Bounds on the magnetization curve of the spin-1/2 Heisenberg antiferromagnet on the frustrated bilayer kagome lattice, J = (1/2, 1, 1/2)

Spins 1/2 sit on the infinite frustrated bilayer kagome lattice. Its 2D cell has six sites (A1 to A6), and A3(−1,1) is A3 shifted by (−1,1) cells. Each cell's 27 bonds form three symmetry classes:
class 1, J₁ = 1/2: A1–A3, A1–A3(−1,1), A1–A5, A1–A5(0,1), A2–A4, A2–A4(1,−1), A2–A6, A2–A6(1,0), A3–A5, A3–A5(1,0), A4–A6, A4–A6(0,1) (in a layer, making separate nets)
class 2, J₂ = 1: A1–A4, A2–A3, A5–A6 (rungs, making dimers)
class 3, J₃ = 1/2: A1–A2, A1–A2(−1,1), A1–A6, A1–A6(0,1), A2–A5, A2–A5(1,0), A3–A4, A3–A4(1,−1), A3–A6, A3–A6(1,0), A4–A5, A4–A5(0,1) (diagonals between the layers, making a connected net)
H = Σ J Sᵢ·Sⱼ − h Σ Sᶻᵢ counts each bond once, with ħ = 1. Bound the ground-state energy per site e at every h ≥ 0, and the field h* at which all spins become polarized.

Decimal bounds and ranges are rounded outwards (lower ends down, upper ends up). Gaps come from the rounded bounds.

Let c₁, c₂, c₃ be the mean of ⟨S·S⟩ over each class, and m that of ⟨Sᶻ⟩. Then e = c₁ + (1/2)c₂ + c₃ − hm. A piece with total spin T has Tᶻ ≤ T, so any rising line under its levels, plotted against T, is an operator inequality in Tᶻ. Averaged over the piece's symmetry copies, it holds for these means in any state. S₁, S₂, … are a piece's spins as listed, and a sum of spins shares its letter with its quantum number.

The bond A1–A3 has levels −3/4, 1/4 at T = 0, 1, so c₁ ≥ max[−3/4, 2m − 3/4].
The bond A1–A4 likewise gives c₂ ≥ max[−3/4, 2m − 3/4].
The bond A1–A2 likewise gives c₃ ≥ max[−3/4, 2m − 3/4].
(a) On the 5-site simplex {A1, A2, A4, A5, A6}, T = S₁+…+S₅ gives (the sum of all pairs' products among S₁, S₂, S₃, S₄, S₅) = (1/2)T(T+1) − 15/8. Its lowest level for each T is −3/2, 0, 5/2 at T = 1/2, 3/2, 5/2, and Tᶻ averages to 5m. So
  4c₁ + 2c₂ + 4c₃ ≥ max[−3/2, (15/2)m − 9/4, (25/2)m − 15/4].

Minimizing e under these, with c₁ ≤ 1/4, c₂ ≤ 1/4, c₃ ≤ 1/4 and |m| ≤ 1/2, gives a broken line:
h | optimal c₁, c₂, c₃ | optimal m | e ≥
0 to 15/8 | 1/4, −3/20, −11/20 | 1/10 | −3/8 − (1/10)h
15/8 to 25/8 | 9/40, −3/20, −3/20 | 3/10 | −(3/10)h
above 25/8 | 1/4, 1/4, 1/4 | 1/2 | 5/8 − (1/2)h
As e is concave in h, and its slope is at least −1/2, only the corners need proof, each by a positive combination of the inequalities:
  h = 0: e = (1/2)(2c₁ + c₂ + 2c₃) ≥ −3/8
  h = 15/8: e = (1/8)(8c₁ + 4c₂ + 8c₃ − 15m) ≥ −9/16
  h = 25/8: e = (1/8)(8c₁ + 4c₂ + 8c₃ − 25m) ≥ −15/16

Trial states give upper bounds. In the cone state the spins have azimuth 0° at A1, 0° at A2, 0° at A3, 180° at A4, 180° at A5, 180° at A6 in every cell, and one polar angle θ. So e ≤ −(1/8) sin²θ + (5/8) cos²θ − (1/2)h cos θ, which is least at cos θ = (1/3)h, up to 1.
State 1 has each class-2 bond at its lowest level with T = Tᶻ = 0: c₁ = 0, c₂ = −3/4, c₃ = 0 and m = 0, so e ≤ −3/8.
State 2 has A1 down and the rest up: c₁ = 1/12, c₂ = 1/12, c₃ = 1/12 and m = 1/3, so e ≤ 5/24 − (1/3)h.
State 3 has all spins up: c₁ = 1/4, c₂ = 1/4, c₃ = 1/4 and m = 1/2, so e ≤ 5/8 − (1/2)h.

The pieces are added one at a time below. Gaps are relative to 0.375, the size of the trial energy at h = 0. The last column is what the inequalities allow once e is at most the trial energy, before that is rounded.
h | e ≥ from bonds | with (a) | e ≤ | gap | m over its saturated value
0 | −1.875 | −0.375 | −0.375 (state 1) | 0% | ≤ 0.20
0.5 | −1.875 | −0.425 | −0.375 (state 1) | 13% | ≤ 0.28
1 | −1.875 | −0.475 | −0.375 (state 1) | 27% | ≤ 0.43
1.5 | −1.875 | −0.525 | −0.375 (state 1) | 40% | ≤ 0.70
2 | −1.875 | −0.600 | −0.458 (state 2) | 38% | 0.08 to 0.86
2.5 | −1.875 | −0.750 | −0.645 (cone) | 28% | 0.26 to 0.94
3 | −1.875 | −0.900 | −0.875 (state 3) | 6.7% | 0.55 to 1.00

Above h = 25/8 the lower bound equals the polarized state's energy, so h* ≤ 25/8. The cone is lower than that state up to h = 3. So 3.000 ≤ h* ≤ 3.125.